Adsorbed layer on the stuffed honeycomb lattice, with V₁, V₁′, V₂′, V₃′, ε_A and ε_B

The infinite stuffed honeycomb lattice consists of the integer points (x, y), of type A where x − y is divisible by 3 and B elsewhere, with metric R² = x² + xy + y². Each site has an occupation n = 0 or 1, and H = Σ V nᵢnⱼ, counting each pair once, with couplings labelled by symmetry class. A particle also costs ε_A on type A and ε_B on type B. The particles model adatoms on the top (A) and hollow (B) sites of a close-packed layer, ignoring any lower symmetry of the substrate.

class | R² | example | pairs per site
1 | 1 | (0,0) to (1,0), A–B | 2
1′ | 1 | (1,0) to (0,1), B–B | 1
2′ | 3 | (0,0) to (1,1), A–A | 1
3′ | 4 | (−1,0) to (1,0), B–B | 1

Bound the least energy per site E₀ at each coverage θ from 0 to 1, for (V₁, V₁′, V₂′, V₃′, ε_A, ε_B) = (6, 2, 2, 1, 3, 0), (10, 6, 1, 1, 0, 6), (12, −7, 3, −8, 2, 0), (8, −3, 8, 9, 0, 1), (5, 3, −1, −1, 0, 5) and (5, 5, 4, 4, 2, 0).

With spatial averages θ = ⟨n⟩ and P = ⟨nᵢnⱼ⟩, the energy per site is E = 2V₁P₁ + V₁′P₁′ + V₂′P₂′ + V₃′P₃′ + (1/3)ε_A θ_A + (2/3)ε_B θ_B. An inequality that holds in every state of a small cluster can be averaged over all the cluster's symmetry images. That makes it a linear constraint on these moments in any configuration, periodic or not. Below, a, b, c, … are the values on a cluster's sites, in order, and brackets give the classes of their pairs. Coexisting domains of two structures attain the chord between their points (θ, E). Kanamori's method proves a chord to be E₀ by writing E minus the chord as a sum of nonnegative terms. Overall θ = (θ_A + 2θ_B)/3.

For (6, 2, 2, 1, 3, 0), E = θ_A + 12P₁ + 2P₁′ + 2P₂′ + P₃′. A search of periodic cells suggests these structures, with moments (θ_A, θ_B, P₁, P₁′, P₂′, P₃′):
I: the empty lattice; (0, 0, 0, 0, 0, 0); θ = 0, E = 0
II: particles only where x − y ≡ 2 mod 3 (3-site cell); (0, 1/2, 0, 0, 0, 0); θ = 1/3, E = 0
III: vacancies on type A and particles on type B; (0, 1, 0, 1, 0, 1); θ = 2/3, E = 3
IV: vacancies only at (0,0), (2,2), with periods (3,0), (0,3) (9-site √3×√3 cell); (1/3, 1, 1/3, 1, 0, 1); θ = 7/9, E = 22/3
V: vacancies only at (0,0), with periods (3,0), (0,3) (9-site √3×√3 cell); (2/3, 1, 2/3, 1, 1/3, 1); θ = 8/9, E = 37/3
VI: the full lattice; (1, 1, 1, 1, 1, 1); θ = 1, E = 18

Chord I–II is exact, as E = θ_A + 12P₁ + 2P₁′ + 2P₂′ + P₃′ ≥ 0.
On the pair a (−1,0), b (1,0) [types BB; in class 3′], L₁ = ⟨(1−a)(1−b)⟩ = 1 − 2θ_B + P₃′ ≥ 0.
On the equilateral triangle a (0,0), b (1,0), c (0,1) [types ABB; ab, ac in class 1; bc in 1′], the integer N = a+b+c has ⟨N⟩ = θ_A + 2θ_B and ⟨N²⟩ = θ_A + 2θ_B + 4P₁ + 2P₁′, so (N−1)(N−2) ≥ 0 gives L₂ = 1 − θ_A − 2θ_B + 2P₁ + P₁′ ≥ 0.
Chord II–III is exact, as E − (9θ − 3) = L₁ + 2L₂ + 8P₁ + 2P₂′ ≥ 0.
On (0,0), (1,0) [types AB; in class 1], L₃ = ⟨(1−a)(1−b)⟩ = 1 − θ_A − θ_B + P₁ ≥ 0.
On (1,0), (0,1) [types BB; in class 1′], L₄ = ⟨(1−a)(1−b)⟩ = 1 − 2θ_B + P₁′ ≥ 0.
Chord III–IV is exact, as E − (39θ − 23) = L₁ + 12L₃ + 2L₄ + 8(1 − θ_B) + 2P₂′ ≥ 0.
On (2,−1), (0,0), (1,1) [types AAA; all pairs in class 2′], (a+b+c−1)(a+b+c−2) ≥ 0 gives L₅ = 1 − 3θ_A + 3P₂′ ≥ 0.
Chord IV–V is exact, as E − (45θ − 83/3) = L₁ + 12L₃ + 2L₄ + (2/3)L₅ + 12(1 − θ_B) ≥ 0.
On (0,0), (1,1) [types AA; in class 2′], L₆ = ⟨(1−a)(1−b)⟩ = 1 − 2θ_A + P₂′ ≥ 0.
Chord V–VI is exact, as E − (51θ − 33) = L₁ + 12L₃ + 2L₄ + 2L₆ + 16(1 − θ_B) ≥ 0.

So at chemical potential μ the ground state has θ = 1/3 for 0 < μ < 9, θ = 2/3 for 9 < μ < 39, θ = 7/9 for 39 < μ < 45 and θ = 8/9 for 45 < μ < 51. A linear program at fixed θ also bounds E₀, starting from the range that the one-site moments leave each term alone (Fréchet's inequalities). At the θ of II, III, IV and V these already give E₀ ≥ 0, 3, 22/3 and 37/3, which they attain. The L add nothing there.

For (10, 6, 1, 1, 0, 6), E = 4θ_B + 20P₁ + 6P₁′ + P₂′ + P₃′. The candidates are:
I: θ = 0, E = 0
VII: particles only at (0,0), with periods (3,0), (0,3) (9-site √3×√3 cell); (1/3, 0, 0, 0, 0, 0); θ = 1/9, E = 0
VIII: particles only at (0,0), (2,2), with periods (3,0), (0,3) (9-site √3×√3 cell); (2/3, 0, 0, 0, 1/3, 0); θ = 2/9, E = 1/3
IX: particles on type A and vacancies on type B; (1, 0, 0, 0, 1, 0); θ = 1/3, E = 1
III: θ = 2/3, E = 11
IV: θ = 7/9, E = 53/3
V: θ = 8/9, E = 74/3
VI: θ = 1, E = 32

Chord I–VII is exact, as E = 4θ_B + 20P₁ + 6P₁′ + P₂′ + P₃′ ≥ 0.
Chord VII–VIII is exact, as E − (3θ − 1/3) = (1/3)L₅ + 2θ_B + 20P₁ + 6P₁′ + P₃′ ≥ 0.
Chord VIII–IX is exact, as E − (6θ − 1) = L₆ + 20P₁ + 6P₁′ + P₃′ ≥ 0.
On (0,0), (1,0), (1,1) [types ABA; ab, bc in 1; ac in 2′], (a+b+c−1)(a+b+c−2) ≥ 0 gives L₇ = 1 − 2θ_A − θ_B + 2P₁ + P₂′ ≥ 0.
On (−1,0), (0,0), (1,0) [types BAB; ab, bc in 1; ac in 3′], (a+b+c−1)(a+b+c−2) ≥ 0 gives L₈ = 1 − θ_A − 2θ_B + 2P₁ + P₃′ ≥ 0.
Chord IX–III is exact, as E − (30θ − 9) = 6L₂ + L₃ + L₇ + L₈ + 3P₁ ≥ 0.
Chord III–IV is exact, as E − (60θ − 29) = L₁ + 20L₃ + 6L₄ + 2(1 − θ_B) + P₂′ ≥ 0.
Chord IV–V is exact, as E − (63θ − 94/3) = L₁ + 20L₃ + 6L₄ + (1/3)L₅ + 4(1 − θ_B) ≥ 0.
Chord V–VI is exact, as E − (66θ − 34) = L₁ + 20L₃ + 6L₄ + L₆ + 6(1 − θ_B) ≥ 0.
So θ = 1/9 for 0 < μ < 3, θ = 2/9 for 3 < μ < 6, θ = 1/3 for 6 < μ < 30, θ = 2/3 for 30 < μ < 60, θ = 7/9 for 60 < μ < 63 and θ = 8/9 for 63 < μ < 66.

For (12, −7, 3, −8, 2, 0), E = (2/3)θ_A + 24P₁ − 7P₁′ + 3P₂′ − 8P₃′. The candidates are:
I: θ = 0, E = 0
III: θ = 2/3, E = −15
IV: θ = 7/9, E = −61/9
V: θ = 8/9, E = 22/9
VI: θ = 1, E = 38/3

On the sites of L₄, L₉ = ⟨b(1−a)⟩ = θ_B − P₁′ ≥ 0.
On the sites of L₁, L₁₀ = ⟨a(1−b)⟩ = θ_B − P₃′ ≥ 0.
Chord I–III is exact, as E + (45/2)θ = 7L₉ + 8L₁₀ + (49/6)θ_A + 24P₁ + 3P₂′ ≥ 0.
Chord III–IV is exact, as E − (74θ − 193/3) = 24L₃ + (76/3)(1 − θ_B) + 7(1 − P₁′) + 3P₂′ + 8(1 − P₃′) ≥ 0.
Chord IV–V is exact, as E − (83θ − 214/3) = 24L₃ + L₅ + (94/3)(1 − θ_B) + 7(1 − P₁′) + 8(1 − P₃′) ≥ 0.
Chord V–VI is exact, as E − (92θ − 238/3) = 24L₃ + 3L₆ + (112/3)(1 − θ_B) + 7(1 − P₁′) + 8(1 − P₃′) ≥ 0.
So θ = 2/3 for −45/2 < μ < 74, θ = 7/9 for 74 < μ < 83 and θ = 8/9 for 83 < μ < 92.

For (8, −3, 8, 9, 0, 1), E = (2/3)θ_B + 16P₁ − 3P₁′ + 8P₂′ + 9P₃′. The candidates are:
I: θ = 0, E = 0
X: particles only where x − y ≡ 1, 2 mod 6 (6-site cell); (0, 1/2, 0, 1/3, 0, 0); θ = 1/3, E = −2/3
III: θ = 2/3, E = 20/3
IV: θ = 7/9, E = 12
V: θ = 8/9, E = 20
VI: θ = 1, E = 92/3

On a (2,0), b (1,0), c (0,1), d (0,2) [types BBBB; ab, bc, cd in 1′; da in 3′], one of a = b, b = c, c = d, d ≠ a must fail. Their failure rates obey 3(2θ_B − 2P₁′) + (1 − 2θ_B + 2P₃′) ≥ 1, or L₁₁ = 2θ_B − 3P₁′ + P₃′ ≥ 0.
Chord I–X is exact, as E + 2θ = L₁₁ + (2/3)θ_A + 16P₁ + 8P₂′ + 8P₃′ ≥ 0.
Chord X–III is exact, as E − (22θ − 8) = (2/3)L₁ + (22/3)L₈ + L₁₁ + (4/3)P₁ + 8P₂′ ≥ 0.
Chord III–IV is exact, as E − (48θ − 76/3) = (25/3)L₁ + 16L₃ + (2/3)L₁₁ + (1 − P₁′) + 8P₂′ ≥ 0.
Chord IV–V is exact, as E − (72θ − 44) = 9L₁ + 16L₃ + (8/3)L₅ + (40/3)(1 − θ_B) + 3(1 − P₁′) ≥ 0.
Chord V–VI is exact, as E − (96θ − 196/3) = 9L₁ + 16L₃ + 8L₆ + (88/3)(1 − θ_B) + 3(1 − P₁′) ≥ 0.
So θ = 1/3 for −2 < μ < 22, θ = 2/3 for 22 < μ < 48, θ = 7/9 for 48 < μ < 72 and θ = 8/9 for 72 < μ < 96.

For (5, 3, −1, −1, 0, 5), E = (10/3)θ_B + 10P₁ + 3P₁′ − P₂′ − P₃′. The candidates are:
I: θ = 0, E = 0
IX: θ = 1/3, E = −1
XI: particles only at (0,0), (3,0), (0,1), (1,1), (2,1), (0,3), with periods (2,2), (−2,4) (12-site 2×2 cell); (1, 1/4, 1/4, 0, 1, 1/4); θ = 1/2, E = 25/12
III: θ = 2/3, E = 16/3
XII: vacancies only at (0,1), (2,1), with periods (2,2), (−2,4) (12-site 2×2 cell); (1, 3/4, 3/4, 1/2, 1, 3/4); θ = 5/6, E = 39/4
VI: θ = 1, E = 43/3

On the sites of L₆, L₁₂ = ⟨b(1−a)⟩ = θ_A − P₂′ ≥ 0.
Chord I–IX is exact, as E + 3θ = L₁₀ + L₁₂ + (13/3)θ_B + 10P₁ + 3P₁′ ≥ 0.
Chord IX–XI is exact, as E − ((37/2)θ − 43/6) = 3L₂ + 4L₃ + L₁₀ + (5/6)L₁₂ + (1/6)(1 − P₂′) ≥ 0.
On a (1,−1), b (2,−1), c (0,0), d (1,0), e (2,0), f (0,1), g (1,1), k (0,2) [types BAABBBAB], add these lines, whose means follow the arrows:
  −2(b + c + g) → −6θ_A
  −3(a + f) − 4d → −10θ_B
  ab + ac + bd + be + cd + cf + dg + fg + gk → 9P₁
  2(de + fk) + ad + df → 6P₁′
  −3ek → −3P₃′
  ae + af − (dk + ef) → 0, in a further class 2, with R² = 3
Over 2⁸ states the least sum is −7, so L₁₃ = 7 − 6θ_A − 10θ_B + 9P₁ + 6P₁′ − 3P₃′ ≥ 0.
Chord XI–III is exact, as E − ((39/2)θ − 23/3) = 2L₂ + (9/2)L₃ + (1/2)L₁₀ + L₁₂ + (1/6)L₁₃ ≥ 0.
On a (1,−1), b (2,−1), c (0,0), d (1,0), e (2,0), f (0,1), g (0,2) [types BAABBBB], add:
  −2b → −2θ_A
  −3(a + d + f) → −9θ_B
  ab + bd + be + cf → 4P₁
  3fg + ad + de + df → 6P₁′
  −bc → −P₂′
  −3eg → −3P₃′
  ae + af − 2ef → 0, in class 2
Over 2⁷ states the least sum is −6, so L₁₄ = 6 − 2θ_A − 9θ_B + 4P₁ + 6P₁′ − P₂′ − 3P₃′ ≥ 0.
Chord III–XII is exact, as E − ((53/2)θ − 37/3) = (28/3)L₃ + 2L₄ + (1/2)L₁₀ + (5/6)L₁₂ + (1/6)L₁₄ ≥ 0.
Chord XII–VI is exact, as E − ((55/2)θ − 79/6) = 10L₃ + 3L₄ + L₁₀ + (5/6)L₁₂ + (1/6)(1 − P₂′) ≥ 0.
So θ = 1/3 for −3 < μ < 37/2, θ = 1/2 for 37/2 < μ < 39/2, θ = 2/3 for 39/2 < μ < 53/2 and θ = 5/6 for 53/2 < μ < 55/2.

For (5, 5, 4, 4, 2, 0), E = (2/3)θ_A + 10P₁ + 5P₁′ + 4P₂′ + 4P₃′. The candidates are:
I: θ = 0, E = 0
II: θ = 1/3, E = 0
XIII: particles only at (0,0), (2,0), (0,1), (1,2), with periods (3,0), (0,3) (9-site √3×√3 cell); (1/3, 1/2, 1/6, 0, 0, 0); θ = 4/9, E = 17/9
XIV: vacancies only at (0,0), (2,0), (0,1), (1,2), with periods (3,0), (0,3) (9-site √3×√3 cell); (2/3, 1/2, 1/3, 0, 1/3, 0); θ = 5/9, E = 46/9
IV: θ = 7/9, E = 113/9
V: θ = 8/9, E = 157/9
VI: θ = 1, E = 71/3

Chord I–II is exact, as E = (2/3)θ_A + 10P₁ + 5P₁′ + 4P₂′ + 4P₃′ ≥ 0.
Chord II–XIII is exact, as E − (17θ − 17/3) = (2/3)L₁ + 5L₂ + 4P₂′ + (10/3)P₃′ ≥ 0.
On (0,0), (2,0), (0,2) [types ABB; ab, ac in a further class 3, with R² = 4; bc in 3′], (b+c−a)(b+c−a−1) ≥ 0 gives θ_A + P₃′ − 2P₃ ≥ 0. On a (2,−1), b (0,0), c (1,0), d (0,1), e (1,1) [types AABBA; ac, bc, bd, ce, de in 1; cd in 1′; ab, ae, be in 2′; ad in 3], N = a+b+c+d+e has ⟨N⟩ = 3θ_A + 2θ_B and ⟨N²⟩ = 3θ_A + 2θ_B + 10P₁ + 2P₁′ + 6P₂′ + 2P₃, so (N−2)(N−3) ≥ 0 gives 3 − 6θ_A − 4θ_B + 5P₁ + P₁′ + 3P₂′ + P₃ ≥ 0. Adding these two with weights 1 and 2 cancels P₃ and leaves L₁₅ = 6 − 11θ_A − 8θ_B + 10P₁ + 2P₁′ + 6P₂′ + P₃′ ≥ 0.
Chord XIII–XIV is exact, as E − (29θ − 11) = (10/3)L₁ + (5/3)L₂ + 2L₄ + (2/3)L₁₅ ≥ 0.
On the rhombus a (0,0), b (1,0), c (0,1), d (1,1) [types ABBA; ab, ac, bd, cd in 1; bc in 1′; ad in 2′], N = a+b+c+d has ⟨N⟩ = 2θ_A + 2θ_B and ⟨N²⟩ = 2θ_A + 2θ_B + 8P₁ + 2P₁′ + 2P₂′, so (N−2)(N−3) ≥ 0 gives L₁₆ = 3 − 4θ_A − 4θ_B + 4P₁ + P₁′ + P₂′ ≥ 0.
On a (1,−1), b (2,−1), c (0,0), d (1,0), e (2,0), f (−1,1), g (0,1), k (1,1), l (−1,2), m (0,2) [types BAABBBBAAB], add:
  −3(b + l) − 4(c + k) → −14θ_A
  −2(a + e + f + m) − 4(d + g) → −16θ_B
  ab + ac + bd + be + cd + cf + cg + dk + ek + fl + gk + gl + km + lm → 14P₁
  ad + de + dg + fg + gm → 5P₁′
  bc + bk + ck + cl + kl → 5P₂′
Over 2¹⁰ states the least sum is −11, so L₁₇ = 11 − 14θ_A − 16θ_B + 14P₁ + 5P₁′ + 5P₂′ ≥ 0.
Chord XIV–IV is exact, as E − ((67/2)θ − 27/2) = 4L₁ + (3/2)L₄ + (1/6)L₅ + (1/6)L₁₆ + (2/3)L₁₇ ≥ 0.
Chord IV–V is exact, as E − (44θ − 65/3) = 4L₁ + 10L₃ + 5L₄ + (4/3)L₅ + (4/3)(1 − θ_B) ≥ 0.
Chord V–VI is exact, as E − (56θ − 97/3) = 4L₁ + 10L₃ + 5L₄ + 4L₆ + (28/3)(1 − θ_B) ≥ 0.
So θ = 1/3 for 0 < μ < 17, θ = 4/9 for 17 < μ < 29, θ = 5/9 for 29 < μ < 67/2, θ = 7/9 for 67/2 < μ < 44 and θ = 8/9 for 44 < μ < 56.

The searches whose results were kept took 1 s.